Cutting a C₁₁H₁₁ anion with one pentagon into fragments: lower bounds in the Hubbard model

The neutral parent is C₁₁H₁₁, with the SMILES [CH2]C1=CC(C=C)=CC1=CC=C. Its 11 carbons, numbered in that order, have one π orbital each, and the 11 bonds are 1–2–3–4–5–6, 7–8–9–10–11, 2–8 and 4–7. The Hamiltonian is H = −t Σ hᵢⱼ + U Σ nᵢ↑nᵢ↓, where hᵢⱼ = Σσ (c†ᵢσ cⱼσ + h.c.) hops along a bond. Here t = 1 and U = 4, so energies are in units of t.

We bound E₀, the lowest energy of this finite lattice model with 12 π electrons, using interacting pieces of at most six atoms.

Bounds are rounded outwards (lower ones down, upper ones up). Gaps and percentages come from the printed numbers.

From above, the best determinant found, which breaks spin symmetry with |n↑ − n↓| up to 0.88, gives −2.032 and a Lanczos vector of spin 0 over 213,444 determinants gives E₀ ≤ −3.504, with a hopping energy of −10.9. For a lower bound, put xᵢ = nᵢ − 1 and qᵢ = xᵢ²/2. Since Σxᵢ = 1, the on-site terms equal 4Σqᵢ + 2, and any multiple μ(Σxᵢ − 1) can be subtracted. If H is cut into pieces, E₀ is at least the sum of their lowest eigenvalues, each taken over all electron numbers N and spins S (Anderson's bound).

Start with the bonds. Each term is shared equally among those of the 11 pieces that contain it. Here μ = 1.8, which leaves a constant of 3.8. Like pieces share a row.

piece | how many | N, S | energy ≥
−h₁₂ + 4q₁ + (4/3)q₂ − 1.8x₁ − 0.6x₂ | 1 | 2, 0 | −1.160
−h₂₃ + (4/3)q₂ + 2q₃ − 0.6x₂ − 0.9x₃ | 6 | 2, 0 | −1.343
−h₂₈ + (4/3)(q₂ + q₈) − 0.6(x₂ + x₈) | 1 | 2, 0 | −1.442
−h₅₆ + 2q₅ + 4q₆ − 0.9x₅ − 1.8x₆ | 2 | 2, 0 | −1.042
−h₉,₁₀ + 2(q₉ + q₁₀) − 0.9(x₉ + x₁₀) | 1 | 2, 0 | −1.237

So E₀ ≥ 3.8 − 1.160 − 6×1.343 − 1.442 − 2×1.042 − 1.237 = −10.181. The pieces' ground states disagree: ⟨q₅⟩ is 0.111 in {5, 6} but 0.156 in {4, 5} (the trial state has 0.108). Moving a little of a term to the piece where it contributes the higher energy raises the sum.

The next table tunes the shares, then adds a free-electron piece that spans the whole graph (its minimum is −Σ|one-electron levels|), and then lets overlapping pieces trade terms Sᵢ·Sⱼ, xᵢxⱼ and longer hops that cancel in the sum. Each entry has its own tuned μ. A piece that lies inside a larger one is dropped. A linking piece is a bond that those rings miss, with its neighbours if that makes at most six.

pieces | how many | atoms in each | equal | tuned | free piece | trades | gap/hopping energy | seconds
bonds | 11 | 2 | −9.979 | −9.856 | −6.949 | −6.949 | 32% | 2.3
stars (an atom and its neighbours) | 8 | 3–4 | −5.289 | −4.424 | −4.424 | −4.411 | 8.3% | 4.1
connected triples | 14 | 3 | −6.196 | −5.583 | −5.334 | −5.183 | 15% | 5.3
pentagons with linking pieces | 5 | 4–5 | −5.020 | −4.188 | −4.188 | −4.052 | 5.0% | 5.7
connected sets of four | 20 | 4 | −6.069 | −4.362 | −4.361 | −4.213 | 6.5% | 20
bonds with all their neighbours | 8 | 4–6 | −5.235 | −4.079 | −4.079 | −3.934 | 3.9% | 20

For the bonds with all their neighbours, the three steps remove 67%, 0% and 8% of the equal shares' gap.

Here is a whole certificate on the bonds with all their neighbours, with the shares from the column “tuned” rounded. Here μ = 1.1, which leaves a constant of 3.1. Two pieces are left with no terms. A piece's slack is its mean in the trial state less its bound.

piece | copies | N, S | energy ≥ | slack
−0.4h₁₂ − 0.45h₂₃ − 0.2h₂₈ − 0.15h₃₄ + 1.55q₁ + 1.5q₂ + 1.4q₃ + 0.2q₄ + 0.1q₈ − 0.4(x₁ + x₂) − 0.45x₃ − 0.1x₄ | 1 | 5, 1/2 | −0.767 | 0.064
−0.6h₁₂ − 0.55h₂₃ − 0.65h₂₈ − 0.5h₇₈ − 0.45h₈₉ + 2.45q₁ + 2.4q₂ + q₃ + 0.95q₇ + 2.25q₈ + 0.75q₉ − 0.7(x₁ + x₂) − 0.3x₃ − 0.25x₇ − 0.55x₈ − 0.2x₉ | 1 | 7, 1/2 | −1.737 | 0.162
−0.15(h₂₈ + h₄₇) − 0.4h₇₈ − 0.25h₈₉ + 0.1q₂ + 0.15q₄ + 1.15(q₇ + q₈) + 0.35q₉ − 0.05x₄ − 0.35x₇ − 0.3x₈ − 0.1x₉ | 1 | 5, 1/2 | −0.683 | 0.093
−0.7h₃₄ − 0.9h₄₅ − 0.65h₄₇ − h₅₆ + 1.35q₃ + 3q₄ + 3.9q₅ + 4q₆ + 1.25q₇ − 0.3(x₃ + x₇) − 0.8x₄ − 1.1(x₅ + x₆) | 1 | 5, 1/2 | −2.135 | 0.124
−0.15h₃₄ − 0.1(h₄₅ + h₇₈) − 0.2h₄₇ + 0.25q₃ + 0.65(q₄ + q₇) + 0.1(q₅ + q₈) − 0.05(x₃ + x₈) − 0.15x₄ − 0.2x₇ | 1 | 5, 1/2 | −0.385 | 0.050
−0.3h₈₉ − (h₉,₁₀ + h₁₀,₁₁) + 0.4q₈ + 2.9q₉ + 4(q₁₀ + q₁₁) − 0.2x₈ − 0.8x₉ − 1.1(x₁₀ + x₁₁) | 1 | 5, 1/2 | −1.507 | 0.116

So E₀ ≥ 3.1 − 0.767 − 1.737 − 0.683 − 2.135 − 0.385 − 1.507 = −4.114. The slacks add up to 0.609, which is this certificate's gap up to rounding, and 27% of that lies in the piece on {1, 2, 3, 7, 8, 9}. The best entry in the table of all the cuts gives −3.934 ≤ E₀ ≤ −3.504.